Twelve impenetrable particles of unequal masses

Point particles of masses 1, 2, 1, 2, 2, 3, 1, 1, 2, 2, 2 and 3 keep that order in a hard box of length 1. H = −Σ(1/mᵢ)∂ᵢ², and ψ vanishes at every contact, so this is a billiard in a 12-simplex. Bound its ground energy E, in units of π².

Bounds are rounded outwards (lower ones down, upper ones up). Percentages come from the printed bounds.

Equal masses m are free fermions with E = 650/m, and adding mass lowers E, so 650/3 ≤ E ≤ 650.

Let s₀, …, s₁₂ be the gaps. Their product φ is positive, and its local energy Hφ/φ, whose minimum is a lower bound (Barta), is 2/(s₀s₁) + 1/(s₁s₂) + 2/(s₂s₃) + 1/(s₃s₄) + 1/(s₄s₅) + 2/(3s₅s₆) + 2/(s₆s₇) + 2/(s₇s₈) + 1/(s₈s₉) + 1/(s₉s₁₀) + 1/(s₁₀s₁₁) + 2/(3s₁₁s₁₂). Apply AM–GM with the weights (8, 3, 7, 4, 5, 3, 6, 6, 4, 5, 4, 5)/60. The resulting monomial is least at s = (8, 11, 10, 11, 9, 8, 9, 12, 10, 9, 9, 9, 5)/120, so π²E ≥ 8×60³/(5⁵·6¹⁵·7⁷·8³⁶·9⁴⁸·10³⁰·11²²·12¹²·15⁵)^(1/60), or E ≥ 245.9.

Dropping the kinetic energy of every (k + 1)-th particle turns it into a wall that may stand anywhere. A block between walls costs e/length², and by Hölder the blocks together cost at least (Σ∛e)³. Unequal blocks are triangles and tetrahedra, certified by finite elements. Their e and all cube roots are rounded down.

k | frozen particles | blocks' masses and e | cost
1 | 1, 3, 5, 7, 9, 11 | (2) 1/2; (2) 1/2; (3) 1/3; (1) 1; (2) 1/2; (3) 1/3 | (0.793 + 0.793 + 0.693 + 1 + 0.793 + 0.693)³ ≥ 108.1
1 | 2, 4, 6, 8, 10, 12 | (1) 1; (1) 1; (2) 1/2; (1) 1; (2) 1/2; (2) 1/2 | (1 + 1 + 0.793 + 1 + 0.793 + 0.793)³ ≥ 155.6
2 | 1, 4, 7, 10 | (2, 1) 3.643; (2, 3) 2.062; (1, 2) 3.643; (2, 3) 2.062 | (1.538 + 1.272 + 1.538 + 1.272)³ ≥ 177.5
2 | 2, 5, 8, 11 | (1) 1; (1, 2) 3.643; (3, 1) 3.111; (2, 2) 5/2; (3) 1/3 | (1 + 1.538 + 1.459 + 1.357 + 0.693)³ ≥ 221.1
2 | 3, 6, 9, 12 | (1, 2) 3.643; (2, 2) 5/2; (1, 1) 5; (2, 2) 5/2 | (1.538 + 1.357 + 1.709 + 1.357)³ ≥ 211.8
3 | 1, 5, 9 | (2, 1, 2) 8.892; (3, 1, 1) 10.12; (2, 2, 3) 6.125 | (2.071 + 2.163 + 1.829)³ ≥ 222.8
3 | 2, 6, 10 | (1) 1; (1, 2, 2) 9.163; (1, 1, 2) 11.25; (2, 3) 2.062 | (1 + 2.092 + 2.240 + 1.272)³ ≥ 288.0
3 | 3, 7, 11 | (1, 2) 3.643; (2, 2, 3) 6.125; (1, 2, 2) 9.163; (3) 1/3 | (1.538 + 1.829 + 2.092 + 0.693)³ ≥ 232.8
3 | 4, 8, 12 | (1, 2, 1) 11.72; (2, 3, 1) 8.346; (2, 2, 2) 7 | (2.271 + 2.028 + 1.912)³ ≥ 239.5

Each particle moves in k of its k + 1 rows, so E ≥ 108.1 + 155.6 ≥ 263.7, E ≥ (177.5 + 221.1 + 211.8)/2 ≥ 305.2 and E ≥ (222.8 + 288.0 + 232.8 + 239.5)/3 ≥ 327.7. From above, try Πsᵃ, with a power a for each gap.

gap | adjacent Σ1/m | a | Σ(1/m)/(2a − 1) | mean s
s₀ | 1 | 5/4 | 2/3 | 3.5/48.5 = 0.072
s₁ | 1 + 1/2 = 3/2 | 3/2 | 3/4 | 4/48.5 = 0.082
s₂ | 1/2 + 1 = 3/2 | 3/2 | 3/4 | 4/48.5 = 0.082
s₃ | 1 + 1/2 = 3/2 | 3/2 | 3/4 | 4/48.5 = 0.082
s₄ | 1/2 + 1/2 = 1 | 5/4 | 2/3 | 3.5/48.5 = 0.072
s₅ | 1/2 + 1/3 = 5/6 | 5/4 | 5/9 | 3.5/48.5 = 0.072
s₆ | 1/3 + 1 = 4/3 | 3/2 | 2/3 | 4/48.5 = 0.082
s₇ | 1 + 1 = 2 | 7/4 | 4/5 | 4.5/48.5 = 0.093
s₈ | 1 + 1/2 = 3/2 | 3/2 | 3/4 | 4/48.5 = 0.082
s₉ | 1/2 + 1/2 = 1 | 5/4 | 2/3 | 3.5/48.5 = 0.072
s₁₀ | 1/2 + 1/2 = 1 | 5/4 | 2/3 | 3.5/48.5 = 0.072
s₁₁ | 1/2 + 1/3 = 5/6 | 5/4 | 5/9 | 3.5/48.5 = 0.072
s₁₂ | 1/3 | 1 | 1/3 | 3/48.5 = 0.062

With Σ(2a + 1) = 48.5 and the fourth column's sum, Dirichlet's integral gives π²E ≤ 47.5×46.5×(386/45)/4. A polynomial factor improves on it:

degree | terms | E ≤ | excess over 327.7 | time
0 | 1 | 480.0 | 46% | 8 ms
1 | 13 | 476.1 | 45% | 10 ms
2 | 91 | 439.0 | 34% | 30 ms
3 | 455 | 429.8 | 31% | 0.9 s

So 327.7 ≤ E ≤ 429.8, where the lower bound is that of k = 3. The last trial state has the mean gaps (0.073, 0.084, 0.085, 0.085, 0.074, 0.070, 0.082, 0.094, 0.085, 0.074, 0.073, 0.069, 0.053), which as rounded add up to 1.001.